A one-dimensional cluster A₃BC with contact forces

The real line holds three bosons A of mass 3, one particle B of mass 2 and one particle C of mass 9. H = Σpᵢ²/2mᵢ + Σgᵢⱼδ(xᵢ − xⱼ) over ten pairs (ħ = 1), where g(AA) = −1, g(AB) = −2, g(AC) = −3 and g(BC) = 0. Is A₃BC stable, and where is the bottom E of its spectrum?

Decimal bounds, including those on the margin of stability, are rounded outwards (lower ones down, upper ones up). Percentages come from the printed bounds.

A pair of reduced mass μ has the cusp exp(−κ|x|), with κ = −μg: κ(AA) = 1 × 3/2 = 3/2, κ(AB) = 2 × 6/5 = 12/5, κ(AC) = 3 × 9/4 = 27/4 and κ(BC) = 0 × 18/11 = 0. So A₂ is bound at −½ × 3/2 × 1 = −3/4, AB is bound at −½ × 12/5 × 2 = −12/5 and AC is bound at −½ × 27/4 × 3 = −81/8.

Hall–Post: the internal kinetic energy is the sum of the pairs' relative ones with weights (mᵢ + mⱼ)/20, and each weight divides that pair's energy. That gives E ≥ −3 × (3/4)/(3/10) − 3 × (12/5)/(1/4) − 3 × (81/8)/(3/5) = −3477/40 = −86.9250.

Barta: E is at least the least Hψ/ψ of any positive ψ. The product ψ of the ten cusps cancels every δ, and decays in each gap at the rate a = Σκ of the pairs spanning it. With vᵢ = −∂ᵢ ln ψ/mᵢ, the ten orderings up to reflection have
ordering | a | v | Hψ/ψ = −Σ½mv² | probability
AAABC | 243/20, 213/10, 549/20, 81/4 | −81/20, −61/20, −41/20, 18/5, 9/4 | −32241/400 | 0.0319
AAACB | 243/20, 213/10, 549/20, 36/5 | −81/20, −61/20, −41/20, 9/4, 18/5 | −32241/400 | 0.0896
AABAC | 243/20, 213/10, 189/10, 81/4 | −81/20, −61/20, 6/5, −9/20, 9/4 | −25233/400 | 0.0463
AABCA | 243/20, 213/10, 189/10, 243/20 | −81/20, −61/20, 6/5, 3/4, 81/20 | −26853/400 | 0.0772
AACAB | 243/20, 213/10, 291/20, 36/5 | −81/20, −61/20, 3/4, 49/20, 18/5 | −25221/400 | 0.1691
AACBA | 243/20, 213/10, 291/20, 243/20 | −81/20, −61/20, 3/4, 6/5, 81/20 | −26853/400 | 0.1002
ABAAC | 243/20, 291/20, 189/10, 81/4 | −81/20, −6/5, −29/20, −9/20, 9/4 | −20913/400 | 0.0678
ABACA | 243/20, 291/20, 189/10, 243/20 | −81/20, −6/5, −29/20, 3/4, 81/20 | −22533/400 | 0.1129
ACAAB | 243/20, 189/10, 291/20, 36/5 | −81/20, −3/4, 29/20, 49/20, 18/5 | −20901/400 | 0.1906
BAAAC | 36/5, 291/20, 189/10, 81/4 | −18/5, −49/20, −29/20, −9/20, 9/4 | −19281/400 | 0.1144
The least value, in AAABC and AAACB, proves E ≥ −32241/400 = −80.6025. The probabilities go as 1/Πa, and averaging with their unrounded values gives E ≤ −871629/14368 ≤ −60.6646.

The v need not be a gradient. Squaring ∂ᵢ + mᵢvᵢ proves E ≥ −max Σ½mv² whenever the separation speeds of two neighbours, before and after their exchange, add up to at least −2g: 2 for AA, 4 for AB, 6 for AC and 0 for BC. The optimum rounds to this, with v reversed and negated in mirror images.
ordering | v | Σ½mv²
AAABC | −3.65, −2.65, −1.65, 3.07, 1.97 | 61.4902
AAACB | −3.65, −2.65, −1.65, 1.97, 3.07 | 61.4902
AABAC | −3.95, −2.95, 0.36, −0.36, 2.34 | 61.4217
AABCA | −3.86, −2.86, 1, 0.68, 3.98 | 61.4602
AACAB | −3.83, −2.83, 0.44, 2.82, 3.82 | 61.4089
AACBA | −3.85, −2.85, 0.68, 1, 4 | 61.4983
ABAAC | −4.22, −2.08, −1.39, −0.39, 2.46 | 61.3975
ABACA | −4.18, −1.68, −1.54, 0.93, 4.08 | 61.45005
ACAAB | −4, −1.05, 1.68, 2.68, 4.18 | 61.44085
BAAAC | −4.4, −2.54, −1.54, −0.54, 2.51 | 61.38265
In AACAB, for instance, AA has 2 × 1 = 2, AC has 3.27 + 2.73 = 6 with ACAAB, CA has 2.38 + 3.62 = 6 with AAACB and AB has 1 + 3 = 4 with AACBA. Hence E ≥ −61.4983.

For an upper bound, let the rate in a gap depend freely on the two groups that it separates: a = 12 for A–A₂BC, 7.6 for B–A₃C, 21.1 for C–A₃B, 20.7 for A₂–ABC, 15.3 for AB–A₂C, 19.8 for AC–A₂B and 26 for BC–A₃.
ordering | probability, rounded to sum to 1 | v | Σ½mv² | contacts Σga
AAABC | 0.0361 | −4, −2.9, −53/30, 2.45, 211/90 | 72.03 | −12 − 20.7 − 52 = −84.7
AAACB | 0.1001 | −4, −2.9, −53/30, 92/45, 3.8 | 74.55 | −12 − 20.7 − 78 = −110.7
AABAC | 0.0473 | −4, −2.9, 0.45, −13/30, 211/90 | 61.83 | −12 − 41.4 − 39.6 − 63.3 = −156.3
AABCA | 0.0832 | −4, −2.9, 0.45, 13/15, 4 | 64.20 | −12 − 41.4 − 36 = −89.4
AACAB | 0.1701 | −4, −2.9, 0.6, 77/30, 3.8 | 62.56 | −12 − 62.1 − 45.9 − 15.2 = −135.2
AACBA | 0.1077 | −4, −2.9, 0.6, 1.65, 4 | 64.96 | −12 − 62.1 − 24 = −98.1
ABAAC | 0.0640 | −4, −1.65, −1.5, −13/30, 211/90 | 55.11 | −24 − 30.6 − 19.8 − 63.3 = −137.7
ABACA | 0.1126 | −4, −1.65, −1.5, 13/15, 4 | 57.48 | −24 − 30.6 − 59.4 − 36 = −150
ACAAB | 0.1778 | −4, −13/15, 1.5, 77/30, 3.8 | 55.08 | −36 − 59.4 − 15.3 − 15.2 = −125.9
BAAAC | 0.1011 | −3.8, −77/30, −1.5, −13/30, 211/90 | 52.71 | −15.2 − 15.3 − 19.8 − 63.3 = −113.6
The unrounded entries give E ≤ −61.0228, and sums of 3, 8 and 24 such functions, with identical particles told apart and then symmetrized, give −61.0762, −61.1905 and −61.2199 (2.1 s).

Against E ≤ −61.2199, relative gaps are 42% for Hall–Post, 32% for Barta and 0.37% for the unrounded v, whose bound is −61.4436 (20 ms). Uncertified, the optimum's multipliers (and the trial state) give probability 0.175 (0.176) to AACAB, 0.163 (0.171) to ACAAB and 0.109 (0.112) to ABACA, the trial state's three likeliest orderings, while ⟨δ⟩ is 5.60 (5.62) for AA, 4.79 (4.75) for AB, 8.59 (8.57) for AC and 4.57 (4.72) for BC.

The same bound on the fragments gives thresholds of at least −44.0873 for B + A₃C, at least −33.7291 for A + A₂BC, at least −26.9732 for AB + A₂C, at least −17.3796 for AC + A₂B, at least −15.2709 for C + A₃B, at least −14.0067 for A₂ + ABC and −3 for BC + A₃. So A₃BC is stable, by at least 17.1326, or about 28% of |E|.